Temple's inequality for a well between two plateaus

(a) A particle on the line has H = −d²/dx² + V with V = 8 tanh⁴x − (1/2) tanh x (ħ²/2m = 1). E₀ is its lowest energy. Enclose E₀ from the mean and variance of H in simple states, with a proved bound on the next level.
(b) As in (a), with V = 8 tanh⁴x − tanh x.

Bounds are rounded outwards (lower ones down, upper ones up), ρ is rounded down, and energy variances are rounded up. Gaps and percentages come from the rounded numbers as printed.

(a) Put t = tanh x ∈ (−1, 1), so that t′ = 1 − t² and V = 8t⁴ − t/2, which tends to 17/2 on the left and 15/2 on the right.

Let E₁ be the bottom of the rest of the spectrum. The Rosen–Morse potential V₀ = 35t²/4 − 5t/8 has levels eₙ = 35/4 − (5/2 − n)² − (25/256)/(5/2 − n)² while 5/2 − n > √5/4, and a continuum from 65/8. Since
  V − V₀ + 5/2 = 8t⁴ − 35t²/4 + t/8 + 5/2 = 8(t² − 11/20)² + (1/20)(t + 5/4)² + 3/1600 ≥ 0
min–max gives E₁ ≥ 3719/576 − 5/2 = 2279/576.

If E₁ ≥ ρ, then (H − E₀)(H − ρ) ≥ 0, so a state of mean energy η < ρ and variance σ² gives Temple's bounds η − σ²/(ρ − η) ≤ E₀ ≤ η. Take ρ = 31/8.

For ψ = φ = sech²x, (H − 2)ψ = (8t⁴ − 6t² − t/2)φ. Averaging over the normalized φ², (n + 4)⟨tⁿ⁺¹⟩ = n⟨tⁿ⁻¹⟩, so ⟨t⟩ = 0, ⟨t²⟩ = 1/5, ⟨t³⟩ = 0, ⟨t⁴⟩ = 3/35, ⟨t⁵⟩ = 0, ⟨t⁶⟩ = 1/21 and ⟨t⁸⟩ = 1/33. Then
  (ψ, (H − 2)ψ) = ⟨8t⁴ − 6t² − t/2⟩ = 24/35 − 6/5 = −18/35
  ‖(H − 2)ψ‖² = ⟨64t⁸ − 96t⁶ − 8t⁵ + 36t⁴ + 6t³ + t²/4⟩ = 64/33 − 32/7 + 108/35 + 1/20 = 2327/4620
so η = 2 − 18/35 = 52/35 and σ² = 2327/4620 − (18/35)² < 0.24. Thus E₀ ≥ 52/35 − 0.24/(31/8 − 52/35) = 10812/7805 > 1.385.

So 1.385 ≤ E₀ ≤ 1.486, a gap of 6.5% of the zero-point energy (1.55). Numerically (uncertified) E₀ ≈ 1.4565. On the same scale the lower bound misses it by 4.6%, and the upper by 1.9%. By Eckart's inequality this state has a squared overlap of at least (ρ − η)/(ρ − E₀) ≥ (669/280)/(31/8 − 1.385) ≥ 0.959 with the true one.

(b) Put t = tanh x ∈ (−1, 1), so that t′ = 1 − t² and V = 8t⁴ − t, which tends to 9 on the left and 7 on the right.

The Rosen–Morse potential V₀ = 70t²/9 − 7t/9 has levels eₙ = 70/9 − (7/3 − n)² − (49/324)/(7/3 − n)² while 7/3 − n > √14/6, and a continuum from 7. Since
  V − V₀ + 17/8 = 8t⁴ − 70t²/9 − 2t/9 + 17/8 = 8(t² − 1/2)² + (2/9)(t − 1/2)² + 5/72 ≥ 0
min–max gives E₁ ≥ 3407/576 − 17/8 = 2183/576.

Take ρ = 15/4.

For ψ = φ = e^(x/4) sech²x, (H − 31/16)ψ = (8t⁴ − 6t²)φ. Averaging over the normalized φ², (n + 4)⟨tⁿ⁺¹⟩ = n⟨tⁿ⁻¹⟩ + (1/2)⟨tⁿ⟩, so ⟨t²⟩ = 17/80, ⟨t⁴⟩ = 61/640, ⟨t⁶⟩ = 225/4096 and ⟨t⁸⟩ = 5907/163840. Then
  (ψ, (H − 31/16)ψ) = ⟨8t⁴ − 6t²⟩ = 61/80 − 51/40 = −41/80
  ‖(H − 31/16)ψ‖² = ⟨64t⁸ − 96t⁶ + 36t⁴⟩ = 5907/2560 − 675/128 + 549/160 = 1191/2560
so η = 31/16 − 41/80 = 57/40 and σ² = 1191/2560 − (41/80)² < 0.203. Thus E₀ ≥ 57/40 − 0.203/(15/4 − 57/40) = 24881/18600 > 1.337.

So 1.337 ≤ E₀ ≤ 1.425, a gap of 5.3% of the zero-point energy (1.65). Numerically (uncertified) E₀ ≈ 1.4091. On the same scale the lower bound misses it by 4.4%, and the upper by 0.96%. By Eckart's inequality this state has a squared overlap of at least (ρ − η)/(ρ − E₀) ≥ (93/40)/(15/4 − 1.337) ≥ 0.963 with the true one.